Choosing moments to bound the energy of divinyl ketone in the Hubbard model

The molecule is C₅H₆O, with the SMILES C=CC(=O)C=C. Its six heavy atoms, numbered in that order, have one π orbital each, and the five bonds are 1–2–3–4, 5–6 and 3–5. The Hamiltonian is H = −t Σ hᵢⱼ + Σ εᵢnᵢ + U Σ nᵢ↑nᵢ↓, where hᵢⱼ = Σσ (c†ᵢσ cⱼσ + h.c.) hops along a bond. Here t = 1 and U = 6, so energies are in units of t. The site energy εᵢ is −1 on oxygen 4, and 0 elsewhere.

E₀ is the lowest energy of this finite lattice model with six π electrons. Which of 10 families of constraints raise a lower bound on it most cheaply?

Bounds are rounded outwards (lower ones down, upper ones up). Unless stated otherwise, gaps and percentages come from the printed numbers.

The Hückel levels are −2.115, −1 (twice), 0.254, 1 and 1.861, so six free electrons close a shell below a gap of 1.254, at a total of −8.23. With the interaction, the best determinant found, which breaks spin symmetry with |n↑ − n↓| up to 0.94, gives E₀ ≤ −2.628, and a Lanczos vector of spin 0 over 400 determinants gives E₀ ≤ −3.268. Their difference, 0.640, serves as the correlation energy.

A ground state makes the matrix ⟨A†B⟩ positive semidefinite for A, B in any list of operators, and has ⟨A†(Σnᵢ − 6)⟩ = 0, so the least ⟨H⟩ under these conditions is a lower bound. The first list has 1, cᵢσ, nᵢ, nᵢ↑nᵢ↓, cᵢ↑cᵢ↓, the spins Sᵢ and their adjoints. Averaging over spin rotations and the symmetry (1↔6, 2↔5) leaves 69 unknown moments, and the bound is −7.899. No state has the optimal moments found. They make atom 3 empty, single and double with probabilities p₀ = 0.000, p₁ = 1.000 and p₂ = 0.000, for which Cauchy–Schwarz limits √(⟨h₂₃⟩² + ⟨h₃₄⟩² + ⟨h₃₅⟩²) to √(8p₁)(√p₀ + √p₂) = 0.00, yet they have √(0.817² + 1.633² + 0.817²) = 2.00.

At atom 3 the equations of motion are
  [c₃↑, H] = −c₂↑ − c₄↑ − c₅↑ + 6n₃↓c₃↑,
  [n₃↓c₃↑, H] = 6n₃↓c₃↑ − (n₃↓c₂↑ − S⁻₃c₂↓ + c†₂↓c₃↑c₃↓) − (n₃↓c₄↑ − S⁻₃c₄↓ + c†₄↓c₃↑c₃↓) − (n₃↓c₅↑ − S⁻₃c₅↓ + c†₅↓c₃↑c₃↓).
They suggest some of these 10 candidates, each taken together with adjoints, spin-rotated images and i ↔ j:
- Hubbard operators: nᵢ↓cᵢ↑ on the 6 atoms
- bond hops: c†ᵢσ cⱼσ′ on the 5 bonds
- bond pairs: cᵢσ cⱼσ′ on the 5 bonds
- spin-dressed electrons: Sᶻᵢcⱼ↑ + S⁻ᵢcⱼ↓ on the 5 bonds
- pair-dressed holes: c†ⱼ↓cᵢ↑cᵢ↓ on the 5 bonds
- spin-3/2 operators: S⁺ᵢcⱼ↓ on the 5 bonds
- spin twists: Sᵢ×Sⱼ on the 5 bonds
- distant spin dressings: Sᶻᵢcₖ↑ + S⁻ᵢcₖ↓ on the 5 pairs i, k two bonds apart
- distant pair dressings: c†ₖ↓cᵢ↑cᵢ↓ on the 5 pairs i, k two bonds apart
- two-site density matrices: ρ ⪰ 0 on the 5 bonds

Each round tries every candidate left. The table gives the share of the remaining gap that it closes, and in brackets the moments that it adds. Of those that close at least 2% and a third of the round's largest share, the best per added moment is kept. A row ends when its family is kept. We stop after six rounds. Figures for sets whose bounds aren't printed use unrounded values.

candidate | round 1 | round 2 | round 3 | round 4 | round 5 | round 6
Hubbard operators | 91% (25) | 78% (16) | 65% (16)
bond hops | 92% (57) | 82% (51) | 85% (61) | 58% (61) | 51% (55) | 33% (45)
bond pairs | 75% (28) | 52% (22) | 81% (22) | 50% (22)
spin-dressed electrons | 0% (49) | 47% (40) | 24% (40) | 84% (60) | 69% (57)
pair-dressed holes | 70% (44) | 29% (38) | 11% (38) | 18% (58) | 12% (50) | 35% (72)
spin-3/2 operators | 0% (36) | 19% (30) | 0.2% (30) | 0% (30) | <0.1% (27) | 25% (11)
spin twists | 0% (6) | 37% (6)
distant spin dressings | 0% (49) | 24% (49) | 6% (49) | 28% (58) | 17% (58) | 59% (84)
distant pair dressings | 0% (45) | 14% (45) | 18% (45) | 6% (60) | 1% (51) | 5% (76)
two-site density matrices | 60% (9)

round | added | moments | largest block | seconds for the kept set | E₀ ≥ | gap/correlation energy
1 | two-site density matrices | 78 | 8 | 0.1 | −5.122 | 290%
2 | spin twists | 84 | 8 | 0.1 | −4.444 | 184%
3 | Hubbard operators | 100 | 8 | 0.2 | −3.679 | 64%
4 | bond pairs | 122 | 8 | 0.2 | −3.475 | 32%
5 | spin-dressed electrons | 179 | 14 | 0.2 | −3.333 | 10%
6 | spin-3/2 operators | 190 | 14 | 0.3 | −3.317 | 7.7%

The spin-dressed electrons work together with the two-site density matrices: they raise the bound by under 0.001 in round 1, but by 0.867 in round 2. Once the Hubbard operators are in, the gain from bond hops falls from 0.999 to 0.239. Leaving one family out of the final set multiplies its gap by 1.05 (two-site density matrices), 1.08 (spin twists), 3.2 (Hubbard operators), 1.00 (bond pairs), 4.3 (spin-dressed electrons) and 1.33 (spin-3/2 operators).

Here are some uncertified moments of the optima found, beside the symmetry-averaged trial state's. Some spin correlations are left out.

moment | round 1 | round 2 | round 6 | trial state
⟨n₁⟩ | 1.000 | 1.000 | 0.998 | 0.999
⟨n₂⟩ | 1.000 | 1.000 | 0.996 | 0.998
⟨n₃⟩ | 1.000 | 1.000 | 0.980 | 0.978
⟨n₄⟩ | 1.000 | 1.000 | 1.032 | 1.028
⟨n₁↑n₁↓⟩ | 0.046 | 0.069 | 0.041 | 0.041
⟨n₂↑n₂↓⟩ | 0.046 | 0.069 | 0.058 | 0.057
⟨n₃↑n₃↓⟩ | 0.046 | 0.069 | 0.066 | 0.063
⟨n₄↑n₄↓⟩ | 0.046 | 0.069 | 0.059 | 0.057
⟨h₁₂⟩ | 1.155 | 1.302 | 1.025 | 1.044
⟨h₂₃⟩ | 1.155 | 1.038 | 0.604 | 0.526
⟨h₃₄⟩ | 1.155 | 1.255 | 0.971 | 0.997
⟨S₁·S₂⟩ | – | – | −0.583 | −0.614
⟨S₂·S₃⟩ | – | – | −0.213 | −0.173
⟨S₃·S₄⟩ | – | – | −0.518 | −0.544

The mean occupations per one-electron orbital, each rounded on its own, are:

level | round 1 | round 2 | round 6 | trial state
−2.115 | 1.854 | 1.878 | 1.679 | 1.663
−1.000 | 1.672 | 1.700 | 1.452 | 1.447
0.254 | 0.504 | 0.462 | 0.662 | 0.653
1.000 | 0.222 | 0.193 | 0.442 | 0.451
1.861 | 0.076 | 0.068 | 0.314 | 0.337

With the multipliers checked in interval arithmetic, the families kept give −3.317 ≤ E₀ ≤ −3.268. For other values of U, here is the bracket with the first list and Hubbard operators, and the share of it that one more family closes.

U | 1 | 2 | 4 | 8 | 16
E₀ ≤ | −6.762 | −5.611 | −4.106 | −2.765 | −1.918
E₀ ≥ | −6.804 | −5.755 | −4.454 | −3.170 | −2.198
bond hops | 6% | 9% | 18% | 14% | 8%
bond pairs | 0% | 0% | 0% | 0% | 0%
spin-dressed electrons | 66% | 63% | 63% | 64% | 67%
pair-dressed holes | 16% | 17% | 11% | 7% | 3%
spin-3/2 operators | 0% | 0% | 0% | 0% | 0%
spin twists | 0% | 0% | 0% | 0% | 0%
distant spin dressings | 32% | 33% | 33% | 24% | 12%
distant pair dressings | 13% | 7% | 4% | 1% | 0.1%
two-site density matrices | 7% | 1% | 0% | 0% | 0%